Building a superpotential for a potential that changes its power, one function at a time

In the continuum in three dimensions, H = −∇² + V(r) (ħ = 1, mass ½), with V(r) = 30√(1 + r⁴). Bound the lowest level E with ℓ = 0 and with ℓ = 1 by factorizing H. Errors are relative to the kinetic energy.

Bounds are rounded outwards (lower ones down, upper ones up). Errors come from the printed numbers, unless stated otherwise.

For ℓ = 0 and any φ(r), let A = d/dr − 1/r + φ. On reduced radial functions H = A†A + L, where L = V + φ′ + 2φ/r − φ², so E ≥ inf L (Barta), as A†A ≥ 0. If the solution of Au = 0 has a finite norm and energy, it gives the upper bound ⟨L⟩. Maximizing inf L is a convex problem. Of 33 candidate terms, each step adds the one that does best and can be rounded and proved in interval arithmetic, with near ties going to the shorter formula. A few of the others, picked by rank, are compared with it, using unrounded and uncertified optima. The tables give each step's bounds, L at a few radii, and the time to round and prove the lower bound. Errors are measured from the middle of the node count's interval.

1. Alone, r leaves an error of 19%. Using r/√(4 + r²) instead would make it 1.3 times as large, and using r/(4 + r²) instead would make it 1.6 times as large. With φ = 3.5r, L = 10.5 − 12.25r² + 30√(1 + r⁴) ≥ 37.88, tightest at r ≈ 0.67. Here u = r exp(−1.75r²).
2. Adding r e^(−r²) removes 98% of the error. That gain would be 88% as large with r/(1 + r²), under 1% with e^(−r) and under 1% with a constant. With φ = 4.85r − 1.875r e^(−r²), L = 14.55 − 23.5225r² + 30√(1 + r⁴) − 5.625e^(−r²) + 21.9375r²e^(−r²) − 3.515625r²e^(−2r²) ≥ 38.923, tightest at r ≈ 0 and 0.75. Here u = r exp(−2.425r² − 0.9375e^(−r²)).
3. Adding r/√(0.25 + r²) removes 93% of the error. That gain would be 99% as large with r/(0.25 + r²), 74% with a constant and 51% with 1/r. With φ = 4.849r − 2.002r e^(−r²) + 0.06915r/√(0.25 + r²), φ′ = 4.849 + 2.002(2r² − 1)e^(−r²) + 0.1383/(1 + 4r²)^(3/2) and L ≥ 38.9467, tightest at r ≈ 0.31 and 0.68.

A validated node count gives 38.94856999 < E < 38.94857000, with a kinetic energy near 5.74.
step | lower | error | upper | error | L(0.1) | L(0.34) | L(0.57) | L(0.83) | L(1) | time
1 | 37.88 | 19% | 39.07 | 2.1% | 40.38 | 39.28 | 38.06 | 38.49 | 40.68 | 9 ms
2 | 38.923 | 0.45% | 38.948638 | 0.0012% | 38.930 | 38.956 | 38.941 | 38.928 | 38.979 | 40 ms
3 | 38.9467 | 0.033% | 38.9485785 | 0.00015% | 38.9534 | 38.9468 | 38.9475 | 38.9482 | 38.9477 | 90 ms

Refitting without one term multiplies the final unrounded error by 1200 (r), 220 (r e^(−r²)) and 14 (r/√(0.25 + r²)). At step 3 the dual optimum (uncertified), the lowest-energy distribution that these terms can't rule out, puts probabilities 0.380, 0.515 and 0.105 at r ≈ 0.328, 0.677 and 1.06. Its ⟨r⟩ ≈ 0.585 and ⟨V⟩ ≈ 33.2 compare with the true 0.584 and 33.2.

For ℓ = 1, L = V + φ′ + 4φ/r − φ².

1. Alone, r leaves an error of 12%. Using r/√(4 + r²) instead would make it 1.5 times as large, and using r/(4 + r²) instead would make it 1.9 times as large. With φ = 4r, L = 20 − 16r² + 30√(1 + r⁴) ≥ 45.3, tightest at r ≈ 0.79. Here u = r² exp(−2r²).
2. Adding r e^(−r²) removes 98% of the error. That gain would be 87% as large with r/(1 + r²). With φ = 4.96r − 1.663r e^(−r²), L = 24.8 − 24.6016r² + 30√(1 + r⁴) − 8.315e^(−r²) + 19.82296r²e^(−r²) − 2.765569r²e^(−2r²) ≥ 46.48, tightest at r ≈ 0.91. Here u = r² exp(−2.48r² − 0.8315e^(−r²)).
3. Adding r/(0.25 + r²) removes 88% of the error. That gain would be 99.7% as large with r e^(−2r). With φ = 4.974r − 1.732r e^(−r²) + 0.0159r/(0.25 + r²), L = 24.87 − 24.740676r² + 30√(1 + r⁴) + 0.0795/(0.25 + r²) − 0.1581732r²/(0.25 + r²) − 0.03205281r²/(0.25 + r²)² − 8.66e^(−r²) + 20.693936r²e^(−r²) + 0.0550776r²e^(−r²)/(0.25 + r²) − 2.999824r²e^(−2r²) ≥ 46.5062, tightest at r ≈ 0.36, 0.68 and 1.1.

A validated node count gives 46.5097769 < E < 46.5097770, with a kinetic energy near 10.5.
step | lower | error | upper | error | L(0.2) | L(0.5) | L(0.73) | L(0.98) | L(1) | time
1 | 45.3 | 12% | 46.595 | 0.81% | 49.4 | 46.9 | 45.5 | 46.2 | 46.4 | 8 ms
2 | 46.48 | 0.28% | 46.509831 | 0.00051% | 46.511 | 46.537 | 46.496 | 46.482 | 46.484 | 40 ms
3 | 46.5062 | 0.034% | 46.509796 | 0.00018% | 46.5128 | 46.5073 | 46.5066 | 46.5100 | 46.5095 | 0.1 s

At step 3 the dual optimum (uncertified), the lowest-energy distribution that these terms can't rule out, puts probabilities 0.13, 0.65 and 0.22 at r ≈ 0.34, 0.70 and 1.1. Its ⟨r⟩ ≈ 0.741 and ⟨V⟩ ≈ 36.0 compare with the true 0.741 and 36.0.

These factorizations alone put the excitation energy between 7.5576 and 7.5631.